Two electrons in a prolate quantum dot

Two electrons in a trap with frequencies 3, 3 and 1 have the relative Hamiltonian H = p² + ¼[9(x² + y²) + z²] + λ/r on ℝ³, in oscillator units, with λ = 2. E₁ ≤ E₂ ≤ … are its triplet levels that are odd in z, with angular momentum 0 about that axis.

Bounds, including ρ, are rounded outwards (lower ones down, upper ones up). Gaps come from the printed numbers.

At λ = 0, the levels (i + ½) + 3(j + 1), with i odd and j = 0, 2, …, begin with 4.5 at (1, 0), 6.5 at (3, 0), 8.5 at (5, 0), 10.5 at (1, 2), 10.5 at (7, 0) and 12.5 at (3, 2). The tangent 2/r ≥ 3/2.14 − r²/2.14³ takes 0.40815 off each squared trap frequency, leaving modes 0.7693 and 2.9312. So E₁ ≥ 5.487 from 1.4019 + 1.5 × 0.7693 + 1 × 2.9312 and E₂ ≥ 7.025 from 1.4019 + 3.5 × 0.7693 + 1 × 2.9312.

Trial functions are rᵏ Y(l, m = 0) exp(−0.425r²), with θ the angle from the z axis and |l| ≤ k ≤ D. H sends rᵏ to [l(l + 1) − k(k + 1)]rᵏ⁻² + λrᵏ⁻¹ + (1.7k + 2.55)rᵏ + (1.5275 − 2 cos²θ)rᵏ⁺², and between l = 1, 3 and 5, cos²θ has diagonal 3/5, 23/45, 59/117 and couplings √(12/175) and √(400/6237).

Levels rise with λ, and if Eₙ₊₁ ≥ ρ, a state with mean η < ρ and variance σ² proves Eₙ ≥ η − σ²/(ρ − η). So start from E₆ ≥ 12.5, and raise λ while the Ritz value of E₅ (D = 28) stays under that.
λ | Ritz values just below η | η − σ²/(ρ − η) | from here on
2 | 5.68, 7.50, 9.38, 11.29 | 11.5273 − (8.4×10⁻⁷)/(12.5 − 11.5273) | E₅ ≥ 11.527
2 | 5.68, 7.50, 9.38 | 11.2857 − (1.3×10⁻⁵)/(11.527 − 11.2857) | E₄ ≥ 11.285

At λ = 2, take ρ = 11.285. On the lowest three Ritz vectors, each negative eigenvalue μ of H − ρ against (H − ρ)² gives one of Lehmann's lower bounds ρ + 1/μ, from E₃ down. E₁'s gap is relative to its Coulomb shift 1.18.
D | functions | E₃ | E₂ | E₁ | σ² for E₁ | gap | time
4 | 6 | [7.21, 11.83] | [5.44, 8.57] | ≤ 5.884 | 1.2 | – | 8 ms
6 | 12 | [7.94, 10.41] | [5.78, 7.84] | [4.61, 5.73] | 0.37 | 95% | 8 ms
8 | 20 | [8.35, 9.78] | [7.02, 7.59] | [5.662, 5.688] | 0.084 | 2.2% | 10 ms
12 | 42 | [9.15, 9.42] | [7.481, 7.501] | [5.68134, 5.68176] | 0.0022 | 0.036% | 20 ms
16 | 72 | [9.363, 9.381] | [7.49680, 7.49732] | [5.6816480, 5.6816542] | 3.4×10⁻⁵ | 0.00053% | 40 ms
24 | 156 | [9.379149, 9.379163] | [7.49724023, 7.49724039] | [5.681653024, 5.681653026] | 4.4×10⁻⁹ | 1.7×10⁻⁷% | 90 ms
For E₁ alone, ρ = 7.025 would have served too. E₁'s trial state has weights 0.7559, 0.2074, 0.0322, 0.0040, 0.0004 in l = 1, 3, 5, 7, 9, and under 0.0001 in each other l.